Temple and Schur bounds for Fe₅ as a square pyramid

All 5 sites are Fe³⁺ (s = 5/2). H = Σ J Sᵢ·Sⱼ over 8 bonds (model values, cm⁻¹):
J = 35 on 1–2
J = 30 on 1–4, 2–3, 3–4
J = 22 on 1–5
J = 20 on 2–5, 3–5, 4–5
Bound E(S), the lowest energy of total spin S, and find the ground state's spin.

Bounds are rounded outwards (lower ones down, upper ones up), and the squared elements w and the terms of Schur's sum are rounded up. Errors and differences come from the printed numbers.

With S(…) summing spins, H is H₀ = 30 S(1,3)·S(2,4) + 20 S(1,2,3,4)·S₅ plus V = 5 S₁·S₂ + 2 S₁·S₅. If S(1,3), S(2,4) and S(1,2,3,4) have spins a, b and c, H₀ has Kambe's levels ε = −15 a(a+1) − 15 b(b+1) + 5 c(c+1) + 10 S(S+1) − 87.5. Piece by piece,
  2 S₁·S(2,5) ≥ −2×(5/2)×(5 + 1) = −30
  3 S₁·S₂ ≥ −3×(5/2)×(5/2 + 1) = −26.25
Pairs in several pieces get their full J: 3 + 2 = 5 on 1–2. So V ≥ −30 − 26.25 = −56.25.

By Weyl, a sector's nth level is at least its nth ε − 56.25; ρ is this bound for n = 2. Its first Kambe state has ⟨H⟩ = η ≥ E, where each bond of V adds J × projection factors × the dot product of the groups it joins. V's squared elements w to other states follow from 6j symbols, and only nonzero ones are listed. Temple gives E ≥ η − Σw/(ρ − η) if η < ρ. The Schur complement gives E ≥ L if L < ρ and Σ w/(ε − 56.25 − L) ≤ η − L.

S = 1/2, 45 multiplets: (a, b, c) = (5, 5, 2) at ε = −950, (5, 5, 3) at −920, (4, 5, 2) at −800, (5, 4, 2) at −800, …
  η = −950 + 5×(1/2)×(1/2)×(−27) + 2×(1/4)×(−7) = −987.25, and ρ = −976.25.
  To (5, 5, 3) at −920: w = 2²×7/4 = 7
  To (4, 5, 2) at −800: w = (3×5 − 7×2)²×13/108 < 0.12038
  To (5, 4, 2) at −800: w = 5²×13/12 < 27.084
  To (4, 5, 3) at −770: w = 2²×7/54 < 0.51852
  To (4, 4, 2) at −650: w = 5²×91/54 < 42.13
  Temple: E ≥ −987.25 − 76.8529/11 ≥ −994.237.
  Schur: L = −988.195 works, as 7/11.945 + 0.12038/131.945 + 27.084/131.945 + 0.51852/161.945 + 42.13/281.945 ≤ 0.58602 + 0.00092 + 0.20527 + 0.00321 + 0.14943 = 0.94485 ≤ 0.945.

S = 3/2, 84 multiplets: (a, b, c) = (5, 5, 1) at ε = −940, (5, 5, 2) at −920, (5, 5, 3) at −890, (5, 5, 4) at −850, …
  η = −940 + 5×(1/2)×(1/2)×(−29) + 2×(1/4)×(−7/2) = −978, and ρ = −976.25.
  To (5, 5, 2) at −920: w = 2²×2457/320 < 30.72
  To (4, 5, 1) at −790: w = (2×5 − 7×2)²×3/32 = 1.5
  To (5, 4, 1) at −790: w = 5²×3/8 = 9.375
  To (4, 5, 2) at −770: w = 2²×63/80 = 3.15
  To (4, 4, 1) at −640: w = 5²×11/6 < 45.84
  Temple: E ≥ −978 − 90.585/1.75 ≥ −1029.763, worse than Weyl's −996.25.
  Schur: L = −982.888 works, as 30.72/6.638 + 1.5/136.638 + 9.375/136.638 + 3.15/156.638 + 45.84/286.638 ≤ 4.6279 + 0.011 + 0.0687 + 0.0202 + 0.16 = 4.8878 ≤ 4.888.

Diagonalization certifies −987.78301 ≤ E(1/2) ≤ −987.78300. Errors from that upper end, relative to η − E ≈ −987.25 + 987.783 = 0.533, with Schur and Ritz keeping the lowest Kambe states exactly:
  Weyl: ≥ −1006.25 (3465%)
  Temple: ≥ −994.237 (1211%)
  1 state: ≥ −988.195 (77%), ≤ −987.25 (100%)
  2 states: ≥ −987.825 (7.9%), ≤ −987.465 (60%)
  4 states: ≥ −987.799 (3.0%), ≤ −987.645 (26%)
  6 states: ≥ −987.798 (2.8%), ≤ −987.648 (25%)
  11 states: ≥ −987.78315 (0.028%), ≤ −987.7815 (0.28%)
  16 states: ≥ −987.78302 (<0.01%), ≤ −987.78289 (0.021%)

For other spins Weyl gives E(5/2) ≥ −956.25 from (5, 5, 0), E(7/2) ≥ −876.25 from (5, 5, 1), E(9/2) ≥ −766.25 from (5, 5, 2), and no less for the rest. So S = 1/2 is lowest, by between −982.888 + 987.783 = 4.895 and −978 + 987.78301 = 9.78301 cm⁻¹.